A sum of squares for the transverse-field Ising model on an open chain of five sites

Each site has a spin ½ with Pauli matrices X, Y, Z, and a string is a product of these. Enclose the lowest eigenvalue E₀ of
  H = −3Z₁Z₂ − 3Z₂Z₃ − 3Z₃Z₄ − 3Z₄Z₅ − 5X₁ − 5X₂ − 5X₃ − 5X₄ − 5X₅

Bounds are rounded outwards (lower ones down, upper ones up). Unless stated otherwise, percentages come from the rounded numbers as printed.

Giving each term its own lowest eigenvalue, E₀ ≥ −37. The aim is to write the energy as a constant plus squares A†A, whose means cannot be negative. H is unchanged by the site permutation (1 5)(2 4). Average the ground state over the group that this generates, and write ≃ between operators that then have equal means. Then H ≃ −6Z₁Z₂ − 6Z₂Z₃ − 10X₁ − 10X₂ − 5X₃. In A†A, two strings with real coefficients leave a cross term only if they commute, and a relative factor i reverses that. Take
  A₁ = 9 − 3Z₃Z₄ − 10X₄ − 3iZ₄Y₅ − Z₂Z₄
    A₁†A₁ = 200 − 54Z₃Z₄ − 180X₄ − 18Z₂Z₄ + 6Z₂Z₃ + 60Y₄Y₅ ≃ 200 − 48Z₂Z₃ − 180X₂ − 18Z₂Z₄ + 60Y₁Y₂
  A₂ = 3Z₂ − 8Z₃ + 3Z₄ + 7iY₃
    A₂†A₂ = 131 − 48Z₂Z₃ + 18Z₂Z₄ − 48Z₃Z₄ − 112X₃ ≃ 131 − 96Z₂Z₃ + 18Z₂Z₄ − 112X₃
  A₃ = 6Z₄ − 12Z₅ − 3iY₄ + 10iY₅
    A₃†A₃ = 289 − 144Z₄Z₅ − 36X₄ − 240X₅ − 60Y₄Y₅ ≃ 289 − 144Z₁Z₂ − 36X₂ − 240X₁ − 60Y₁Y₂
Let W = A₁†A₁ + A₂†A₂ + A₃†A₃, and compare it with the energy term by term:
operator | coefficient in W | in 24H
Z₁Z₂ | −144 | −144
Z₂Z₃ | −48 − 96 = −144 | −144
X₁ | −240 | −240
X₂ | −180 − 36 = −216 | −240
X₃ | −112 | −120
Z₂Z₄ | −18 + 18 = 0 | 0
Y₁Y₂ | 60 − 60 = 0 | 0
1 | 200 + 131 + 289 = 620 | 0
So 24H ≃ W − 620 − 24X₂ − 8X₃. As ⟨W⟩ ≥ 0 and no string's mean exceeds 1 in size, E₀ ≥ (−620 − 24 − 8)/24 = −163/6 ≥ −27.1667.

For an upper bound, start from the state with X₁ = X₂ = X₃ = X₄ = X₅ = 1. With c = cos θ and s = sin θ, U = exp(iθG/2) has U†PU = cP + i·sPG if P anticommutes with G. Apply U in turn for
  G = Y₁Z₂, c₁ = 24/25, s₁ = 7/25
  G = Z₂Y₃, c₂ = 24/25, s₂ = 7/25
  G = Z₃Y₄, c₃ = 24/25, s₃ = 7/25
  G = Z₄Y₅, c₄ = 24/25, s₄ = 7/25
Only products of the fixed strings have nonzero means in the starting state, so ⟨Z₁Z₂⟩ = s₁ = 7/25, ⟨Z₂Z₃⟩ = s₂ = 7/25, ⟨Z₃Z₄⟩ = s₃ = 7/25, ⟨Z₄Z₅⟩ = s₄ = 7/25, ⟨X₁⟩ = c₁ = 24/25, ⟨X₂⟩ = c₁c₂ = 576/625, ⟨X₃⟩ = c₂c₃ = 576/625, ⟨X₄⟩ = c₃c₄ = 576/625, ⟨X₅⟩ = c₄ = 24/25. This gives ⟨H⟩ = −3·(7/25) − 3·(7/25) − 3·(7/25) − 3·(7/25) − 5·(24/25) − 5·(576/625) − 5·(576/625) − 5·(576/625) − 5·(24/25) = −26.784.

Hence −27.1667 ≤ E₀ ≤ −26.784, a gap of 1.4% of the trial energy's depth below the spectrum's mean (at 0). Numerically (uncertified) E₀ ≈ −26.8199, so the lower bound has 91% of the slack. Of the unrounded lower bound's slack in the ground state, in shares rounded to add up, the squares in turn hold 31%, 26%, 8%, and the leftover terms 35%.